A conformal image of the disc, of degree 9 and with twofold symmetry

The region is the image of |z| < 1 under f = z + z³/3 + 2z⁵/15 + z⁷/21 + z⁹/27. Bound the lowest eigenvalue λ of the continuum −∇² with a hard wall.

Bounds are rounded outwards (lower ones down, upper ones up). Gaps and percentages come from the printed bounds.

Here f′ = 1 + z² + 2z⁴/3 + z⁶/3 + z⁸/3. As (1 − z²)f′ = 1 − z⁴/3 − z⁶/3 − z¹⁰/3 has a positive real part, f is close-to-convex and so one-to-one (Kaplan). Pulled back to the disc, with z = r exp(iθ), the problem is −∇²ψ = λ|f′|²ψ. The area is π(1 + 1/3 + 4/45 + 1/63 + 1/81) ≤ 1.45045π, so with j = 2.4048255…, Faber–Krahn gives λ ≥ j²/1.45045 ≥ 3.987. The trial state 1 − r² gives λ ≤ 1/(1/6 + 1/60 + 2/945 + 1/4536 + 1/8910) ≤ 5.383. The torsion function solves −∇²w₁ = |f′|² term by term:

source | term of w₁ | ∫source×w₁/π
1 | (1 − r²)/4 | 0.150342
r⁴ | (1 − r⁶)/36 | 0.026607
4r⁸/9 | (1 − r¹⁰)/225 | 0.004876
r¹²/9 | (1 − r¹⁴)/1764 | 0.000665
r¹⁶/9 | (1 − r¹⁸)/2916 | 0.000419
2r² × cos 2θ | (r² − r⁴)/6 × cos 2θ | 157/8505
4r⁶/3 × cos 2θ | (r² − r⁸)/45 × cos 2θ | 26/5103
4r¹⁰/9 × cos 2θ | (r² − r¹²)/315 × cos 2θ | 0.000929
2r¹⁴/9 × cos 2θ | (r² − r¹⁶)/1134 × cos 2θ | 0.000293
4r⁴/3 × cos 4θ | (r⁴ − r⁶)/15 × cos 4θ | 0.002043
2r⁸/3 × cos 4θ | (r⁴ − r¹⁰)/126 × cos 4θ | 0.000559
4r¹²/9 × cos 4θ | (r⁴ − r¹⁴)/405 × cos 4θ | 0.000235
2r⁶/3 × cos 6θ | (r⁶ − r⁸)/42 × cos 6θ | 0.000230
2r¹⁰/3 × cos 6θ | (r⁶ − r¹²)/162 × cos 6θ | 0.000145
2r⁸/3 × cos 8θ | (r⁸ − r¹⁰)/54 × cos 8θ | 0.000069

The last column adds up to m₁ ≤ 0.21097. The disc with the same torsional rigidity πm₁ has a lower level (Kohler-Jobin), so λ ≥ j²/√(8m₁) ≥ 4.4515. Iterate −∇²wₙ₊₁ = |f′|²wₙ exactly, with mₙ = ∫|f′|²wₙ/π and m₀ = area/π. Then wₙ has the energy m₂ₙ₋₁/m₂ₙ, an upper bound, and the variance m₂ₙ₋₂/m₂ₙ − (m₂ₙ₋₁/m₂ₙ)². From below, Payne–Rayner's (∫ψ)² ≥ (4π/λ)∫ψ² gives λ²ⁿ⁺¹ ≥ 4/m₂ₙ, and Temple can use λ₂ ≥ 7.97, twice Faber–Krahn's bound (Krahn–Szegő).

n | m₂ₙ₋₁ | m₂ₙ | variance | Payne–Rayner | Temple | upper | Temple's gap/upper | time so far
1 | 0.210967 | 0.0405979 | 8.723 | 4.6186 | 2.051 | 5.197 | 61% | 4 ms
2 | 0.00807964 | 0.00161989 | 0.184 | 4.7699 | 4.926 | 4.988 | 1.2% | 20 ms
3 | 0.000325452 | 6.54305×10⁻⁵ | 0.017 | 4.8278 | 4.9684 | 4.9741 | 0.11% | 80 ms

The best mixtures of the first two, three and four iterates put λ in [4.941, 4.978], [4.97153, 4.97232] and [4.972274, 4.972277]. Against the last upper bound, Faber–Krahn is 20% too low, and Kohler-Jobin 10%.